Zero-point energy of ²⁰⁸Pb⁸⁰Se from local energies

The ¹Σ⁺ state of ²⁰⁸Pb⁸⁰Se, not rotating, is modelled in cm⁻¹ on the whole line by

H = −0.4935 d²/dx² + V, V = 40210y² − 1000y³ + 800y⁴, y = 1 − e⁻ˣ < 1.

Here x = 1.3(r − 2.429) for a bond length r in Å, and the reduced mass 57.732 u gives the kinetic coefficient K = 0.4935. V was fitted to CCSD(T)/def2-TZVPP energies from 2.20 to 2.75 Å (rms error 1 cm⁻¹ about its unrounded minimum) and made to keep a single well outside that range; the rounded numbers define H.

Enclose the lowest eigenvalue E₀, and test the spectroscopic formulas for ²⁰⁸Pb⁸⁰Se against it. All claims are about this model, not about experiment.

Bounds, including any figure marked "at least", are rounded outwards (lower ones down, upper ones up). Slacks and percentages come from the printed numbers.

Expanding, V = 40210(x² − 1.025x³ + 0.6405x⁴ + …). Perturbation theory then gives levels Y₀₀ + ωₑ(v + ½) − ωₑxₑ(v + ½)², with ωₑ = 2√(0.4935·40210) = 281.7348754, ωₑxₑ = 0.4977542 and Dunham's constant Y₀₀ = 0.0051493.

A Morse curve D(y − η)² has levels (2v + 1)√(KD)(1 − η) − K(v + ½)². With D = 39898.5 and η = 8×10⁻⁶, V minus that curve is about −2.554×10⁻⁶ + 0.6384y + 311.5y² − 1000y³ + 800y⁴, which is at least −0.001 (lowest at y = −0.001). So

E₀ ≥ √(0.4935·39898.5)·0.999992 − 0.4935/4 − 0.001 ≥ 140.19.

For A = d/dx + W(y), H = K A†A + U with U = V − KW² + K(1 − y)dW/dy, so E₀ ≥ min U. A linear W repeats the Morse comparison. A term wy² in W would cancel the −1000y³ at w ≈ −3.55, and keeps U bounded below for |w| < √(800/0.4935) = 40.3. Take

W = −0.51243 + 285.462y − 3.55y²,
U ≈ 140.74591 − 0.001685y − 2.893y² + 0.216y³ + 793.8y⁴.

U has minima 140.74333 at y = −0.043 and 140.74322 at y = 0.043, so E₀ ≥ 140.7432. That removes 99% of the Morse bound's slack. It is still 0.0049 under the best upper bound below, 140.7481382. In an uncertified grid solution the discarded K⟨A†A⟩ accounts for under 10⁻⁵ cm⁻¹, and the rest is the mean of U above the bound.

From above, take φ = exp(−284.98x − 285.5e⁻ˣ). Integrating by parts, 571⟨yⁿ⁺¹⟩ = (1.04 − n)⟨yⁿ⟩ + n⟨yⁿ⁻¹⟩, so ⟨y⟩ = 0.001821, ⟨y²⟩ = 0.00175144108, ⟨y³⟩ = 3.4349×10⁻⁶ and ⟨y⁴⟩ = 9.1902×10⁻⁶. The kinetic energy is 0.4935·284.98/2, and

E₀ ≤ ⟨H⟩ ≈ 70.3188150 + 70.4254457 − 0.0034349 + 0.0073521, at most 140.748178.

The local energy Hφ/φ ≈ 140.761 + 5.636y − 15.31y² − 1000y³ + 800y⁴ has variance σ² = 0.033328. Also V ≥ 39890y², which puts E₁ above 419.8. Temple's inequality, E₀ ≥ ⟨H⟩ − σ²/(E₁ − ⟨H⟩), then lowers ⟨H⟩ by 0.033328/(419.8 − 140.748178) ≈ 0.0001194, to E₀ ≥ 140.748058.

Now multiply φ by a polynomial F(y). Any positive ψ gives Barta's bound E₀ ≥ min Hψ/ψ, which is the factorization with W = −ψ′/ψ; a linear program chooses F for it. Temple's bound uses the F of lowest energy (Ritz's). Each slack is the distance below 140.7481382, relative to the anharmonic shift |E₀ − ωₑ/2| = 0.119.

degree ≤ | Barta | slack | Temple | slack | Ritz (upper) | time
0 | −73.50 | 180000% | 140.748058 | 0.067% | 140.748178 | 300 ms
2 | barely better | – | 140.748058 | 0.067% | 140.748178 | 400 ms
4 | −68.92 | 176000% | 140.7481381 | 8.4×10⁻⁵% | 140.7481382 | 600 ms
6 | none better | – | 140.7481381 | 8.4×10⁻⁵% | 140.7481382 | 1.1 s
8 | none better | – | 140.7481381 | 8.4×10⁻⁵% | 140.7481382 | 1.7 s

As x → ∞ (y → 1) the local energy tends to V(1) − Kp² = 40010 − 0.4935·284.98² = −68.9117974 for every F that is positive at y = 1, because φ decays faster than the true state. No Barta bound of this form can pass that value.

No Barta bound in the table passes Temple's for φ alone. For ²⁰⁸Pb⁸⁰Se the best enclosure is 140.7481381 ≤ E₀ ≤ 140.7481382 cm⁻¹. Hence ωₑ/2 = 140.867 is too high by at least 0.11, ωₑ/2 − ωₑxₑ/4 = 140.74300 is too low by at least 0.0051 and ωₑ/2 − ωₑxₑ/4 + Y₀₀ = 140.7481485 is too high by at least 1.0×10⁻⁵.

Gaps and ratios use the printed bounds unless stated. Intermediate decimals and uncertified values are each rounded from full precision, but the tested formulas use the printed constants. The final lower bound is the table's at degree 4, and the worked certificates are lower rungs.